Diffusion coefficient of an exclusion process with neighbour-dependent hopping

Each site of an infinite chain is empty (0) or holds a particle (1). Strings of adjacent sites change at these rates:
0100 ⇌ 0010: 10 both ways
0101 ⇌ 0011: 4 both ways
1100 ⇌ 1010: 4 both ways
1101 ⇌ 1011: 1 both ways
In equilibrium the sites are independent, and 0, 1 have probabilities 1/2, 1/2. Particles are conserved, so there is no gap: if nothing else is conserved, hydrodynamics predicts that a wave of small wave number k relaxes at the rate Dk². Bound the Green–Kubo coefficient D.

Bounds are rounded outwards (lower ones down, upper ones up). Percentages come from the printed bounds, and the one after “at least” is rounded down.

The density is 1/2, and the particle number's variance per site is χ = 1/4. By the Varadhan–Spohn formula, Dχ is the infimum of ΣPc(d + δG)². The sum is over the forward moves, of probability P, rate c and particle displacement d, and δG is the change in any weighted count G of local patterns. G = 0 gives Dχ ≤ (1/16)(10) + (1/16)(4) + (1/16)(4) + (1/16) = 19/16, so D ≤ 19/4.

Upper bounds. Let N count a pattern, with * for any site. Scaling one count optimally removes b²/A, where b = ΣPc·d·δG and A = ΣPc·δG². For G = N(1*11) − N(11*1), the flux Pc splits by (d, δG) as (1, −1): 9/32, (1, 0): 147/256, (1, 1): 37/128, (1, 2): 11/256. The distinct gains from a pattern of up to 4 sites that contains no 0, alone or less its mirror image:
G | b | A | D ≤
N(1*11) | 3/64 | 3/8 | 4.727
N(1*11) − N(11*1) | 3/32 | 95/128 | 4.703

Lower bounds. Take other reversible rates a, of either sign, on the same moves, such that forward minus backward rates in a window equal h(window less its last site) − h(window less its first). Then ΣPa·δG = 0 for every G, and Cauchy–Schwarz gives Dχ ≥ (ΣPad)²/Σ(Pa²/c).
With each rule padded to 4 sites, take a = 9 for 0100→0010, 5 for 0101→0011, 5 for 1100→1010, 1 for 1101→1011. Then h = 9[*1*] − 4[*11] + 4[1*1] − 4[11*], where brackets test a pattern. So Dχ ≥ (5/4)²/(27/20), and D ≥ 125/27.
With each rule padded to 6 sites, take a = 12 for 001000→000100, 11 for 001001→000101, 11 for 101000→100100, 10 for 101001→100101, 6 for 001010→000110, 6 for 001011→000111, 5 for 101010→100110, 5 for 101011→100111, 6 for 011000→010100, 5 for 011001→010101, 6 for 111000→110100, 5 for 111001→110101, 1 for 011010→010110, 1 for 011011→010111, 1 for 111010→110110, 1 for 111011→110111. Then h = 12[**1**] − [**1*1] − 6[**11*] + [**111] + [*1**1] + 5[*1*1*] − [*1*11] − 6[*11**] + [*111*] + [1**1*] − [1*1**] − [11*1*] + [111**]. So Dχ ≥ (23/16)²/(71/40), and D ≥ 4.656.

Optimizing over all patterns, or all such rates, within a window:
sites | independent choices of a | D ≥ | D ≤ | seconds
2 | – | – | 4.750 | <0.01
3 | – | – | 4.750 | <0.01
4 | 2 | 4.631 | 4.7027 | <0.01
5 | – | – | 4.6979 | 0.01
6 | 4 | 4.664 | 4.6972 | 0.03
7 | – | – | 4.69692 | 0.1
8 | 10 | 4.6933 | 4.69686 | 0.8
10 | 32 | 4.69599 | – | 2

So 4.69599 ≤ D ≤ 4.69686, a width of 0.019% of the upper bound. The uncorrelated estimate G = 0 is too high by at least 1.1%. With the same rates at other densities (a on 8 sites, G on 7):
density | bound from G = 0 | D ≥ | D ≤
1/10 | 8.830 | 8.819 | 8.822
1/4 | 7.188 | 7.148 | 7.153
3/4 | 2.688 | 2.661 | 2.662
9/10 | 1.630 | 1.624 | 1.625